Li₃H⁹⁺ as an irregular planar cluster: a lower bound from the local energy, built term by term

An electron moves around these fixed nuclei, with positions (x, y, z) in bohr:
  1: charge 1 at (−0.07, 0.34, 0)
  2: charge 3 at (−0.32, 0.01, 0)
  3: charge 3 at (0.27, 0.1, 0)
  4: charge 3 at (0.05, −0.13, 0)
E is the ground-state energy. In atomic units, without the constant repulsion between the nuclei, H = −∇²/2 + V, where V is the sum over the nuclei of −(charge)/(distance from the nucleus). Write Δ for ∇².
A variational calculation with many Gaussians gives E ≈ −22.604 (computed). The task is to prove a lower bound without a basis set.

Terms that are alike share a coefficient, and are written as sums:
  Σ_A is over nucleus 1
  Σ_B is over nucleus 2
  Σ_C is over nucleus 3
  Σ_D is over nucleus 4
  Σ_K is over the pair (3, 4), 0.32 apart
  Σ_L is over the pair (1, 2), 0.41 apart
  Σ_M is over the pair (1, 3), 0.42 apart
  Σ_N is over the pair (2, 4), 0.40 apart
  Σ_O is over the pair (1, 4), 0.49 apart
Inside a sum, a is the electron's distance from the first nucleus and b from the second. So |∇a| = 1 and Δa = 2/a, and c = ∇a·∇b is the cosine of the angle between the directions to the two nuclei. Also r² = x² + y² + z².

The local energy of φ = exp(−S) is
  W = Hφ/φ = V + ΔS/2 − |∇S|²/2.
For any state ψ, integration by parts gives ⟨ψ|H − W|ψ⟩ = ∫|∇ψ − ψ∇φ/φ|²/2 ≥ 0, so E ≥ inf W (Barta's inequality). Here S must be finite inside the region. It may have cusps, but no kink across a surface, which would add a delta function to W. W is concave in the coefficients of S, so optimizing them is a convex problem with one constraint for each configuration, and only a few constraints are active. Adding a multiple of f to S changes W at the rate Δf/2 − ∇S·∇f. It can raise the best bound by at most its coefficient times the sum of these rates, weighted by the active constraints' Lagrange multipliers. Limits are for ε → 0⁺. Where W diverges, the constraint is that its leading coefficient is not negative, and the rates are those of that coefficient. The rates use the printed coefficients. Multipliers and optimized values are only computed. The multipliers add up to 1, apart from those where W diverges, and negligible ones are left out. “Proved” means that W ≥ the bound was verified for all configurations by interval arithmetic on boxes, with 1/r as a coordinate far away, and with each pole bounded through its coefficient. Proved bounds are rounded down, and the gaps and their percentages come from the bounds and E as printed.

Start with S = α Σ_A(a) + β Σ_B(a) + γ Σ_C(a) + δ Σ_D(a), a product of orbitals on all the nuclei. W's poles at the nuclei must not be negative, so α ≥ 1, β ≥ 3, γ ≥ 3 and δ ≥ 3. But far away all the ∇a are parallel, so |∇S|² tends to at least 100, and the best bound is only −50. S needs each cusp only near its own nucleus.

Each new term comes from a scan of simple ones, with additive constants sized from the variational calculation. Every candidate in turn is added, with all the coefficients roughly optimized, and one is picked by how close its bound comes to the computed E, with a penalty for a long formula. The other candidates shown are sampled afterwards, favouring those that gain, but leaving out any that beat it or nearly tie. Pairs of the candidates shown are tried too, though some may be skipped. A pair is kept only if it looks clearly better than those tried that include the term picked and have no tiny coefficient. The search also tries dropping a term that it added earlier, or changing any additive constant in it. These tries are reported only when they are adopted.

Round 1. About 450 candidates are tried for a term ηf, including these:
  f = Σ_K(ln(0.3 + (a − b)²)), Δf = Σ_K(4(a − b)/(a(0.3 + (a − b)²)) − 4(a − b)/(b(0.3 + (a − b)²)) + 4(1 − c)/(0.3 + (a − b)²) + 8(a − b)²(c − 1)/(0.3 + (a − b)²)²).
  f = ln(Σ_A(exp(−3a)) + Σ_B(exp(−3a)) + Σ_C(exp(−3a)) + 2 Σ_D(exp(−3a))).
  f = ln(0.2 Σ_A(exp(−4a)) + Σ_B(exp(−4a)) + Σ_C(exp(−4a)) + Σ_D(exp(−4a))).
  f = Σ_K(ln(0.1 + (a − b)²)), Δf = Σ_K(4(a − b)/(a(0.1 + (a − b)²)) − 4(a − b)/(b(0.1 + (a − b)²)) + 4(1 − c)/(0.1 + (a − b)²) + 8(a − b)²(c − 1)/(0.1 + (a − b)²)²).
With all the coefficients optimized again:
  f | best η | bound
  Σ_K(ln(0.3 + (a − b)²)) | −0.67 | −34.7
  ln(Σ_A(exp(−3a)) + Σ_B(exp(−3a)) + Σ_C(exp(−3a)) + 2 Σ_D(exp(−3a))) | −1.7 | −23.7
  ln(0.2 Σ_A(exp(−4a)) + Σ_B(exp(−4a)) + Σ_C(exp(−4a)) + Σ_D(exp(−4a))) | −0.84 | −23.4
  Σ_K(ln(0.1 + (a − b)²)) | −0.28 | −36.1
Keep ln(0.2 Σ_A(exp(−4a)) + Σ_B(exp(−4a)) + Σ_C(exp(−4a)) + Σ_D(exp(−4a))), so that S = α Σ_A(a) + β Σ_B(a) + γ Σ_C(a) + δ Σ_D(a) + η ln(0.2 Σ_A(exp(−4a)) + Σ_B(exp(−4a)) + Σ_C(exp(−4a)) + Σ_D(exp(−4a))).
With η = −0.84, δ = 1, γ = 0.76, β = 0.57 and α = 0.21, E ≥ −23.38 is proved, which leaves a gap of 0.78 to the computed E.
At the optimum, the active constraints are:
  (1) (−0.02, 0.13, 0.18), 0.28 from nucleus 1: multiplier 0.46
  (2) (0.215, −0.199, 0.001), 0.18 from nucleus 4: multiplier 0.44
  (3) (−0.406, 0.009, 0), 0.086 from nucleus 2: multiplier 0.1

Round 2. About 380 candidates are tried for a term ζf, including these:
  f = Σ_L(b/(0.1 + a)), Δf = Σ_L(2/(b(0.1 + a)) − 2b/(a(0.1 + a)²) − 2c/(0.1 + a)² + 2b/(0.1 + a)³).
  f = Σ_K(ln(a + b)), Δf = Σ_K(2/(a(a + b)) + 2/(b(a + b)) − 2(1 + c)/(a + b)²).
  f = √(0.3 + r²), Δf = 3/√(0.3 + r²) − r²/((0.3 + r²)√(0.3 + r²)).
  f = Σ_L(ab/(1 + a + b)), Δf = Σ_L(2a/(b(1 + a + b)) + 2b/(a(1 + a + b)) + 2c/(1 + a + b) − 2a(2 + c)/(1 + a + b)² − 2b(2 + c)/(1 + a + b)² + 4ab(1 + c)/(1 + a + b)³).
  f = xy/√(0.03 + r²), Δf = 3r²xy/((0.03 + r²)²√(0.03 + r²)) − 7xy/((0.03 + r²)√(0.03 + r²)).
One more from the sample is left out, because its weighted sum of rates is unreliable.
With all the coefficients optimized again:
  f | rates at (1), (2), (3) | weighted sum | best ζ | bound
  Σ_L(b/(0.1 + a)) | 0.015, −0.13, 9.1 | 0.86 | no gain (meaning under about 1% of what is left to gain)
  Σ_K(ln(a + b)) | −3.3, −1.8, −8.0 | −3.1 | −0.052 | −23.25
  √(0.3 + r²) | 0.99, −0.020, −1.5 | 0.30 | 1.4 | −23.04
  Σ_L(ab/(1 + a + b)) | 0.621, −1.07, 1.72 | −0.013 | no gain
  xy/√(0.03 + r²) | 0.65, 5.2, 0.16 | 2.6 | 0.011 | −23.33
Keep √(0.3 + r²), so that S = α Σ_A(a) + β Σ_B(a) + γ Σ_C(a) + δ Σ_D(a) + η ln(0.2 Σ_A(exp(−4a)) + Σ_B(exp(−4a)) + Σ_C(exp(−4a)) + Σ_D(exp(−4a))) + ζ√(0.3 + r²).
With ζ = 1.4, η = −0.96, δ = 0.58, γ = 0.36, β = 0.142 and α = 0.15, E ≥ −23.06 is proved, which leaves a gap of 0.46.
At the optimum, the active constraints are:
  (1) (0.24, −0.12, 0), 0.19 from nucleus 4: multiplier 0.39
  (2) (−0.31, 0.42, 0), 0.25 from nucleus 1: multiplier 0.26
  (3) (−0.04, 0.13, 0), 0.21 from nucleus 1: multiplier 0.16
  (4) (−0.13, −0.17, 0), 0.18 from nucleus 4: multiplier 0.11
  (5) (−0.41, 0.01, 0), 0.090 from nucleus 2: multiplier 0.08

Round 3. About 370 candidates are tried for a term κf, including these:
  f = Σ_K(a/(a + b)), Δf = Σ_K(2/(a(a + b)) − 2(2 + c)/(a + b)² − 2a/(b(a + b)²) + 4a(1 + c)/(a + b)³).
  f = ln(0.7 Σ_A(exp(−6a)) + Σ_B(exp(−6a)) + Σ_C(exp(−6a)) + Σ_D(exp(−6a))).
  f = ln(Σ_A(exp(−2.5a)) + Σ_B(exp(−2.5a)) + Σ_C(exp(−2.5a)) + 0.03 Σ_D(exp(−2.5a))).
  f = z²/(0.1 + r²), Δf = 2/(0.1 + r²) − 14z²/(0.1 + r²)² + 8r²z²/(0.1 + r²)³.
  f = ln(0.03 Σ_A(exp(−6a)) + Σ_B(exp(−6a)) + Σ_C(exp(−6a)) + Σ_D(exp(−6a))).
With all the coefficients optimized again:
  f | rates at (1), (2), (3), (4), (5) | weighted sum | best κ | bound
  Σ_K(a/(a + b)) | 0.54, 0.26, 0.82, −1.4, 0.49 | 0.29 | 0.061 | −23.03
  ln(0.7 Σ_A(exp(−6a)) + Σ_B(exp(−6a)) + Σ_C(exp(−6a)) + Σ_D(exp(−6a))) | −1.56, 12.7, −3.21, −2.03, −23.1 | 0.11 | no gain
  ln(Σ_A(exp(−2.5a)) + Σ_B(exp(−2.5a)) + Σ_C(exp(−2.5a)) + 0.03 Σ_D(exp(−2.5a))) | −0.23, 4.4, −7.9, −1.3, −5.2 | −0.77 | −0.27 | −22.96
  z²/(0.1 + r²) | 5.8, 2.7, 8.4, 6.9, 3.7 | 5.4 | 0.016 | −22.99
  ln(0.03 Σ_A(exp(−6a)) + Σ_B(exp(−6a)) + Σ_C(exp(−6a)) + Σ_D(exp(−6a))) | −2.2, 18, 0.21, −2.8, −26 | 1.5 | 0.16 | −22.91
Keep ln(0.03 Σ_A(exp(−6a)) + Σ_B(exp(−6a)) + Σ_C(exp(−6a)) + Σ_D(exp(−6a))), so that S = α Σ_A(a) + β Σ_B(a) + γ Σ_C(a) + δ Σ_D(a) + η ln(0.2 Σ_A(exp(−4a)) + Σ_B(exp(−4a)) + Σ_C(exp(−4a)) + Σ_D(exp(−4a))) + ζ√(0.3 + r²) + κ ln(0.03 Σ_A(exp(−6a)) + Σ_B(exp(−6a)) + Σ_C(exp(−6a)) + Σ_D(exp(−6a))).
With κ = 0.16, ζ = 1.4, η = −1.29, δ = 0.49, γ = 0.195, β = 0.02 and α = 0.16, E ≥ −22.92 is proved, which leaves a gap of 0.32.
At the optimum, the active constraints are:
  (1) (0, 0.01, 0.09), 0.17 from nucleus 4: multiplier 0.36
  (2) (−0.44, 0.35, 0), 0.36 from nucleus 2: multiplier 0.27
  (3) (0.23, −0.16, 0), 0.18 from nucleus 4: multiplier 0.21
  (4) (−0.43, 0.01, 0), 0.11 from nucleus 2: multiplier 0.09
  (5) (0.386, 0.1, 0), 0.12 from nucleus 3: multiplier 0.07

Round 4. About 310 candidates are tried for a term νf, including these:
  f = ln(Σ_A(exp(−6a)) + 2 Σ_B(exp(−6a)) + Σ_C(exp(−6a)) + Σ_D(exp(−6a))).
  f = Σ_L((a − b)²), Δf = Σ_L(12 − 4a/b − 4b/a − 4c).
  f = Σ_N(b/(0.1 + a)), Δf = Σ_N(2/(b(0.1 + a)) − 2b/(a(0.1 + a)²) − 2c/(0.1 + a)² + 2b/(0.1 + a)³).
  f = Σ_K(ln(a² + b²)), Δf = Σ_K(12/(a² + b²) − 4a²/(a² + b²)² − 4b²/(a² + b²)² − 8abc/(a² + b²)²).
  f = Σ_N(ln(a + b)), Δf = Σ_N(2/(a(a + b)) + 2/(b(a + b)) − 2(1 + c)/(a + b)²).
  f = Σ_N(b/(1 + a)), Δf = Σ_N(2/(b(1 + a)) − 2b/(a(1 + a)²) − 2c/(1 + a)² + 2b/(1 + a)³).
With all the coefficients optimized again:
  f | rates at (1), (2), (3), (4), (5) | weighted sum | best ν | bound
  ln(Σ_A(exp(−6a)) + 2 Σ_B(exp(−6a)) + Σ_C(exp(−6a)) + Σ_D(exp(−6a))) | −3.9, 17, 1.6, −15, −8.5 | 1.6 | 0.079 | −22.82
  Σ_L((a − b)²) | 1.5, 1.3, 0.51, −3.6, −0.30 | 0.65 | 0.012 | −22.90
  Σ_N(b/(0.1 + a)) | 8.0, 1.2, 1.8, −22, −1.3 | 1.5 | no gain
  Σ_K(ln(a² + b²)) | 19, −12, 13, −15, −13 | 4.1 | 0.0022 | −22.90
  Σ_N(ln(a + b)) | 9.8, −7.8, −4.4, −5.7, −7.7 | −0.55 | no gain
  Σ_N(b/(1 + a)) | 2.5, −2.4, 0.87, −5.0, −1.2 | −0.099 | no gain
Keep ln(Σ_A(exp(−6a)) + 2 Σ_B(exp(−6a)) + Σ_C(exp(−6a)) + Σ_D(exp(−6a))), so that S = α Σ_A(a) + β Σ_B(a) + γ Σ_C(a) + δ Σ_D(a) + η ln(0.2 Σ_A(exp(−4a)) + Σ_B(exp(−4a)) + Σ_C(exp(−4a)) + Σ_D(exp(−4a))) + ζ√(0.3 + r²) + κ ln(0.03 Σ_A(exp(−6a)) + Σ_B(exp(−6a)) + Σ_C(exp(−6a)) + Σ_D(exp(−6a))) + ν ln(Σ_A(exp(−6a)) + 2 Σ_B(exp(−6a)) + Σ_C(exp(−6a)) + Σ_D(exp(−6a))).
With ν = 0.08, κ = 0.2, ζ = 1.4, η = −1.53, δ = 0.386, γ = 0.092, β = −0.06 and α = 0.171, E ≥ −22.83 is proved, which leaves a gap of 0.23.
At the optimum, the active constraints are:
  (1) (−0.009, −0.006, 0.104), 0.17 from nucleus 4: multiplier 0.36
  (2) (0.2, 0.5, 0), 0.31 from nucleus 1: multiplier 0.33
  (3) (0.177, −0.205, 0), 0.15 from nucleus 4: multiplier 0.12
  (4) (0.36, 0.03, 0), 0.11 from nucleus 3: multiplier 0.1
  (5) (−0.4, −0.02, 0), 0.085 from nucleus 2: multiplier 0.05
  (6) (−0.27, −0.13, 0), 0.15 from nucleus 2: multiplier 0.04

Round 5. About 300 candidates are tried for a term τf, including these:
  f = Σ_O((a − b)²/(a + b)²), Δf = Σ_O(4(a − b)/(a(a + b)²) − 4(a − b)/(b(a + b)²) + 4(1 − c)/(a + b)² − 4(a − b)²/(a(a + b)³) − 4(a − b)²/(b(a + b)³) + 12(1 + c)(a − b)²/(a + b)⁴).
  f = Σ_M((a − b)²), Δf = Σ_M(12 − 4a/b − 4b/a − 4c).
  f = Σ_L(ln(0.3 + ab)), Δf = Σ_L(2a/(b(0.3 + ab)) + 2b/(a(0.3 + ab)) + 2c/(0.3 + ab) − a²/(0.3 + ab)² − b²/(0.3 + ab)² − 2abc/(0.3 + ab)²).
  f = y/(0.3 + r²), Δf = 8r²y/(0.3 + r²)³ − 10y/(0.3 + r²)².
  f = Σ_B(ln(0.03 + a²)), Δf = Σ_B(6/(0.03 + a²) − 4a²/(0.03 + a²)²).
  f = Σ_M(1/(a + b)), Δf = Σ_M(−2/(a(a + b)²) − 2/(b(a + b)²) + 4(1 + c)/(a + b)³).
One more from the sample is left out, because its weighted sum of rates is unreliable.
With all the coefficients optimized again:
  f | rates at (1), (2), (3), (4), (5), (6) | weighted sum | best τ | bound
  Σ_O((a − b)²/(a + b)²) | 8.4, 0.86, −0.13, 1.5, 1.2, 1.2 | 3.6 | 0.023 | −22.766
  Σ_M((a − b)²) | 1.6, 0.97, −1.4, −5.8, −0.23, 0.57 | 0.16 | no gain
  Σ_L(ln(0.3 + ab)) | 4.9, −3.0, −5.1, −5.9, 9.4, 6.3 | 0.29 | no gain
  y/(0.3 + r²) | −2.41, −4.89, 12.4, 2.44, 2.34, 9.36 | −0.26 | no gain
  Σ_B(ln(0.03 + a²)) | 11, −10, −10, −11, 44, 30 | 1.8 | 0.0032 | −22.814
  Σ_M(1/(a + b)) | −2.2, 14, 7.5, 12, 7.1, 5.4 | 6.5 | 0.0042 | −22.798
Keep Σ_O((a − b)²/(a + b)²), so that S = α Σ_A(a) + β Σ_B(a) + γ Σ_C(a) + δ Σ_D(a) + η ln(0.2 Σ_A(exp(−4a)) + Σ_B(exp(−4a)) + Σ_C(exp(−4a)) + Σ_D(exp(−4a))) + ζ√(0.3 + r²) + κ ln(0.03 Σ_A(exp(−6a)) + Σ_B(exp(−6a)) + Σ_C(exp(−6a)) + Σ_D(exp(−6a))) + ν ln(Σ_A(exp(−6a)) + 2 Σ_B(exp(−6a)) + Σ_C(exp(−6a)) + Σ_D(exp(−6a))) + τ Σ_O((a − b)²/(a + b)²).
With τ = 0.023, ν = 0.06, κ = 0.19, ζ = 1.36, η = −1.487, δ = 0.444, γ = 0.068, β = −0.095 and α = 0.19, E ≥ −22.772 is proved, which leaves a gap of 0.17.

In all, S = 0.19 Σ_A(a) − 0.095 Σ_B(a) + 0.068 Σ_C(a) + 0.444 Σ_D(a) − 1.487 ln(0.2 Σ_A(exp(−4a)) + Σ_B(exp(−4a)) + Σ_C(exp(−4a)) + Σ_D(exp(−4a))) + 1.36√(0.3 + r²) + 0.19 ln(0.03 Σ_A(exp(−6a)) + Σ_B(exp(−6a)) + Σ_C(exp(−6a)) + Σ_D(exp(−6a))) + 0.06 ln(Σ_A(exp(−6a)) + 2 Σ_B(exp(−6a)) + Σ_C(exp(−6a)) + Σ_D(exp(−6a))) + 0.023 Σ_O((a − b)²/(a + b)²)
gives E ≥ −22.772. The gap is 0.74% of the binding energy, −E.